The lowest energy per electron in the pair-hopping model on the dice lattice

Spin-½ electrons move on an infinite two-dimensional lattice with sites A, B and C in each cell. Each cell's bonds, with the far end's cell offset in brackets, are A–B, B–A(1,0), C–A(1,0), B–A(0,1), C–A(0,1), C–A(1,1). Coordination numbers are 6 for A, and 3 for B and C.

  H = Σ_bonds [−t T_ij − W P_ij] + Σ_sites U d_i,

with T_ij = Σ_σ (c†_iσ c_jσ + h.c.), n_i = n_i↑ + n_i↓, d_i = n_i↑ n_i↓ and P_ij = c†_i↑ c†_i↓ c_j↓ c_j↑ + h.c. Here t = 1, W = −1 and U = −2. What is the least x = x_c for which H + xN ≥ 0 at every electron number N? Then −x_c is the infimum of the energy per electron.

Bounds are rounded outwards (lower ones down, upper ones up), and Lanczos's values of Δ up. Percentages come from the printed bounds.

A lower bound on x_c. A pair of energy Δ shows that x_c ≥ −Δ/2. At wave vector k the one-electron levels solve ε³ − (6 + 4 cos k₁ + 4 cos k₂ + 4 cos(k₁ − k₂))ε = 0. Apply c†_A↑ c†_A↓, summed over the cells R with phase exp(ik·R) at k = (0, 0), to the empty lattice. Lanczos's recursion from this state has the diagonal elements −2, 1.2, 1548/685, ≈−1.1826, ≈−0.34075 and squared couplings 30, 10.96, ≈14.876, ≈27.226. Numbers marked ≈ are rounded from exact fractions, which the later steps use. Two vectors give Δ = −0.4 − √(2.56 + 30) ≤ −6.1061, and further ones −6.5839, −6.7849 and −7.4328.
A larger basis has every configuration, up to translation, that H reaches in a few steps from a pair within one site. With 141 of them, the lowest Δ is about −7.618 at k = (0, 0), −7.131 at (0, π/2), −6.009 at (0, π), −6.977 at (π/3, −π/3), −5.659 at (2π/3, −2π/3), −6.781 at (2π/3, 2π/3) and −6.271 at (π, π/2). At k = (0, 0) the proved bounds are:
steps | configurations | x_c is at least
1 | 15 | 3.1807
2 | 45 | 3.3138
3 | 81 | 3.5933
4 | 141 | 3.8088
6 | 291 | 4.0165
9 | 603 | 4.1312
11 | 885 | 4.1653
One electron at k = (0, 0) has energy at most −4.2426, so x_c ≥ 4.2426, which is better.

An upper bound. Spread the terms of one cell of H + xN over equivalent places in a cluster operator h. The whole is then a positive sum of symmetric copies of h, so if the empty state is lowest in each, it is an exact ground state. The table has the least x for which this was proved, with each type of term's total shared equally and with the shares optimized. The equivalent sites are B ~ C. Sites are named by position, so B10 is site B of cell (1,0).
row | sites | bonds | equal weights | optimized | excess over 4.2426 | seconds
(a) | A00 B00 | 1 | 4.243 | 4.243 | 0.0094% | <0.1
(b) | B00 C00 A01 | 2 | 4.243 | 4.243 | 0.0094% | <0.1
(c) | A00 B00 A01 | 2 | 4.243 | 4.243 | 0.0094% | <0.1
(d) | B00 C00 A01 A10 | 4 | 4.243 | 4.243 | 0.0094% | <0.1
(e) | A00 B00 A01 A10 | 3 | 4.243 | 4.243 | 0.0094% | <0.1
(f) | B00 C00 A01 B01 A10 | 5 | 4.440 | 4.243 | 0.0094% | <0.1
(g) | A00 B00 C00 A01 A10 | 5 | 4.440 | 4.243 | 0.0094% | <0.1
(h) | B00 C00 A01 B01 A10 A11 | 7 | 4.390 | 4.243 | 0.0094% | 0.1
(i) | A00 B00 C00 A01 A10 A11 | 6 | 4.473 | 4.243 | 0.0094% | 0.1
(j) | B00 C00 A01 B01 A10 B10 A11 | 9 | 4.321 | 4.243 | 0.0094% | 0.4
(k) | A00 B00 C00 A01 B01 A10 A11 | 8 | 4.545 | 4.243 | 0.0094% | 0.7

Row (a), with sites numbered from 1 as listed, has bonds 12. At x = 4.25, take
  h = −6 T_12 + 6 P_12 − 2 d_1 − 4 d_2 + 4.25 n_1 + 8.5 n_2.
With 1, 2, … electrons the lowest levels are all positive: about 0.01, 0.58, 10.02, 19.50. So x_c ≤ 4.25. The table's 4.243 has a separate certificate, not shown, with less rounded coefficients.

Once optimized, all rows tie. Result: 4.2426 ≤ x_c ≤ 4.243. So no larger complex can lie more than 0.0004 per electron below the best of the trial states. The upper bound comes from the separate certificate for row (a).